Delsarte–Yudin bounds for 29 pure states on ℂP³ with the Coulomb repulsion 1/r

N = 29 pure states of a system with 4 levels act as classical particles. Unit vectors x and y have the distance r = √(1 − |⟨x,y⟩|²). The energy E sums 1/r over all 406 pairs, and E₀ is its minimum.

Bounds are rounded outwards (lower ones down, upper ones up). Gaps come from the printed bounds.

With t = |⟨x,y⟩|², a pair has f(t) = 1/(1 − t)^(1/2). The zonal polynomials of ℂP³ are P₁ = (4t − 1)/3, P₂ = (15t² − 10t + 1)/6, P₃ = (56t³ − 63t² + 18t − 1)/10, P₄ = (210t⁴ − 336t³ + 168t² − 28t + 1)/15, … By the addition theorem, each structure factor S_k = 1 + (2/29) Σ_pairs P_k(t) is a sum of squares. For h = Σ c_k P_k,
E = 420.5 c₀ − 14.5 h(1) + Σ_pairs (f − h) + 14.5 Σ_(k≥1) c_k S_k,
so E₀ ≥ 420.5 c₀ − 14.5 h(1) if h ≤ f and c₁, c₂, … ≥ 0.

Where should h touch f? The uniform moments are ⟨t^j⟩ = 1/4, 1/10, 1/20, … If S₁ to S_m vanished, a particle's 28 partners would have Σ t^j = 29⟨t^j⟩ − 1 = 25/4, 19/10, 9/20, … up to j = m. Rule m, the Gauss or Radau quadrature for these sums, puts w partners at each root t of a polynomial. As f's derivatives are nonnegative, its Hermite interpolant there is an h ≤ f. Each has c_k ≥ 0, and proves E₀ ≥ 14.5 Σ w f. The last column is the rule's own 1 + Σ w P_(m+1)(t), which no real configuration can make negative. All entries are calculated from the unrounded t and w.
m | polynomial | t (w) | f(t) | lower bound | S_(m+1)
1 | 112t − 25 | 0.223 (28) | 1.135 | 460.65 | −1.3
2 | t(125t − 38) | 0 (7.44), 0.304 (20.56) | 1.000, 1.199 | 465.221 | 0.71
At m = 3, 195t² − 10t − 11 has a root outside (0, 1). Rule 2 has S₄ = 2.0, S₅ = 0.22, S₆ = 1.3, S₇ = 1.0, S₈ = 1.0, and nothing negative up to k = 14, so by duality those degrees add nothing.

For an explicit h of degree 2, round the nodes to 0, 0.3, 0.3 (doubled where h is tangent). Calculated unrounded and shown to 6 decimals, f's divided differences are
order 0: 1, 1.195229, 1.195229
order 1: 0.650762, 0.853735
order 2: 0.676576
h = 1 + 0.650762t + 0.676576t(t − 0.3)
= 1 + 0.447789t + 0.676576t²
= 1.179605 + 0.67413 P₁ + 0.27063 P₂.
Here f − h = t(t − 0.3)² f⁽³⁾(ξ)/6 ≥ 0, h(1) = 2.124365 and E₀ ≥ 465.22.

The best of 1000 numerical descents has, numerically, 8 kinds of site, with t from 0 to 0.395. Its verified energy gives 465.221 ≤ E₀ ≤ 465.573. Random positions average 487.20, so the correlation energy (the amount that the upper bound saves) is 21.63. Relative to the correlation energy, the gap is 23% at degree 1 and 1.6% at 2.

Of the remaining gap of 0.352, Σ (f − h) supplies 95.6% (all shares are uncertified, and from unrounded values). Here the trial's pairs are assigned to the relaxed optimum's nearest shell in t:
r | partners, relaxed | partners, trial | share of gap
0.834 | 20.6 | 19.24 | 50.6%
1.000 | 7.44 | 8.76 | 45.0%
The S_k supply 4.4%. Forbidding P_k at degree 2 adds the last column to the relative gap. A 0 means zero within the solvers' tolerance.
k | c_k | relaxed S_k | trial S_k | share of gap | loss
1 | 0.676 | 0 | 2.3×10⁻⁵ | 0.1% | 274%
2 | 0.273 | 0 | 0.0038 | 4.3% | 21%

No slack term can exceed the gap, so a ground state has every r ≥ 0.47 (by interval bounds on the last f − h; the trial's least is 0.778) and S₁ ≤ 0.352/(14.5c₁) ≤ 0.036.